Seven quantum particles joined as a network of 10 bonds: bounds from springs

Seven distinguishable particles of mass 1 move in the one-dimensional continuum at zero total momentum. They are bonded along 13, 16, 17, 23, 25, 26, 27, 34, 45, 67, and H = Σpᵢ²/2mᵢ + Σ_bonds v(r), with ħ = 1. Bound the ground-state energy E for v = ln r and v = r³.

Bounds are rounded outwards (lower ones down, upper ones up), and the constants in their formulas in the safe direction; error margins can move even an exact value by one in its last digit. Percentages come from the printed numbers.

If the kinetic energy is at least Σap², with each p conjugate to its bond, then E is at least the sum of the lowest levels e(a) of ap² + v. The naive split divides each particle's 1/2m equally among its bonds. Any springs kr²/2 on the bonds give a split that wastes nothing: if their ground state has ⟨r²⟩ = (1/2)D on a bond, then a = kD²/2 and p = Σₗ⟨rₗ·r⟩pₗ/⟨r²⟩ (optimized Hall–Post). In the tables D, a and e are rounded down in turn, and sums count each bond of a row. For k = 1 the normal modes' z = ω² solve (z − 4)(z⁵ − 16z⁴ + 96z³ − 268z² + 342z − 154) = 0, and are 0.973, 2.23, 3.34, 3.68, 4, 5.78, so Σω = ΣD ≈ 10.63.
bonds | naive a | D | a
13 | 1/6 + 1/6 = 1/3 | 1.081647 | 0.584980
16, 17 | 1/6 + 1/6 = 1/3 | 1.024531 | 0.524831
23 | 1/8 + 1/6 = 7/24 | 1.013683 | 0.513776
25 | 1/8 + 1/4 = 3/8 | 1.133923 | 0.642890
26, 27 | 1/8 + 1/6 = 7/24 | 0.998831 | 0.498831
34 | 1/6 + 1/4 = 5/12 | 1.158642 | 0.671225
45 | 1/4 + 1/4 = 1/2 | 1.194353 | 0.713239
67 | 1/6 + 1/6 = 1/3 | 0.999999 | 0.499999

For v = ln r, scaling gives e(a) ≥ −0.529838 + (ln a)/2. The best springs obey k ∝ 1/D, solved by iteration (0.06 s) and rounded.
bond | naive e | e at k = 1 | tuned k | D | a | e
13 | −1.0792 | −0.7980 | 0.88 | 1.14026 | 0.57208 | −0.8091
16 (×2) | −1.0792 | −0.8522 | 0.96 | 1.04551 | 0.52468 | −0.8524
23 | −1.1460 | −0.8629 | 0.95 | 1.06075 | 0.53446 | −0.8431
25 | −1.0203 | −0.7508 | 0.8 | 1.26015 | 0.63519 | −0.7568
26 (×2) | −1.1460 | −0.8776 | 1 | 1.00873 | 0.50876 | −0.8678
34 | −0.9676 | −0.7292 | 0.77 | 1.30784 | 0.65852 | −0.7388
45 | −0.8765 | −0.6989 | 0.73 | 1.37746 | 0.69254 | −0.7136
67 | −1.0792 | −0.8765 | 1 | 1.00503 | 0.50504 | −0.8714
Summing over bonds gives E ≥ −10.6192 (naive), −8.1759 (k = 1) and −8.1732 (tuned k). Parabolas α + 3.95 kr²/2 that touch v lie above it, so envelope theory gives Σα + (1/2)Σω ≤ −11.3385 + 5.0309 × √3.95, and E ≤ −1.3397. A Gaussian with variances sD has ⟨H⟩ ≤ 1.2578/s + 5 ln s − 5.7910, so E ≤ −7.6913 at s = 0.252. Write it as exp(−ρ²/4s). Any function of this hyperradius ρ sees at most −0.83854∇² + 10 ln ρ − 13.870 in 6 dimensions, the operator that reproduces those terms, so E ≤ −7.8196.
Thus −8.1732 ≤ E ≤ −7.8196. Relative to ⟨T⟩ = 5, the three splits fall short by 56%, 7.1% and 7.1%, and the envelope misses by 130%. Tuning the springs closes under 1% of the gap left at k = 1.

For v = r³, scaling gives e(a) ≥ 1.02294 a^(3/5). The best springs obey k ∝ √D, solved by iteration (0.06 s) and rounded.
bond | naive e | e at k = 1 | tuned k | D | a | e
13 | 0.5291 | 0.741540 | 0.96 | 1.107674 | 0.588932 | 0.744542
16 (×2) | 0.5291 | 0.694803 | 0.94 | 1.056983 | 0.525090 | 0.695008
23 | 0.4884 | 0.685984 | 0.93 | 1.042694 | 0.505553 | 0.679375
25 | 0.5678 | 0.784751 | 0.98 | 1.147635 | 0.645362 | 0.786560
26 (×2) | 0.4884 | 0.673941 | 0.93 | 1.033485 | 0.496662 | 0.672181
34 | 0.6049 | 0.805324 | 0.99 | 1.167889 | 0.675162 | 0.808155
45 | 0.6748 | 0.835201 | 1 | 1.198282 | 0.717939 | 0.838499
67 | 0.5291 | 0.674887 | 0.93 | 1.035560 | 0.498658 | 0.673801
Summing over bonds gives E ≥ 5.4291 (naive), 7.265175 (k = 1) and 7.265310 (tuned k). Parabolas α + 1.96 kr²/2 that touch v lie below it, so envelope theory gives Σα + (1/2)Σω ≥ −1.2096 + 5.1923 × √1.96, and E ≥ 6.0596. A Gaussian with variances sD has ⟨H⟩ ≤ 1.2981/s + 18.132 s^(3/2), so E ≤ 7.3055 at s = 0.296. Functions of its hyperradius see at most −0.86540∇² + 1.1023 ρ³ in 6 dimensions, so E ≤ 7.2904.
Thus 7.265310 ≤ E ≤ 7.2904. Relative to the best upper bound, the three splits fall short by 26%, 0.35% and 0.34%, and the envelope misses by 17%. Tuning the springs closes under 1% of the gap left at k = 1.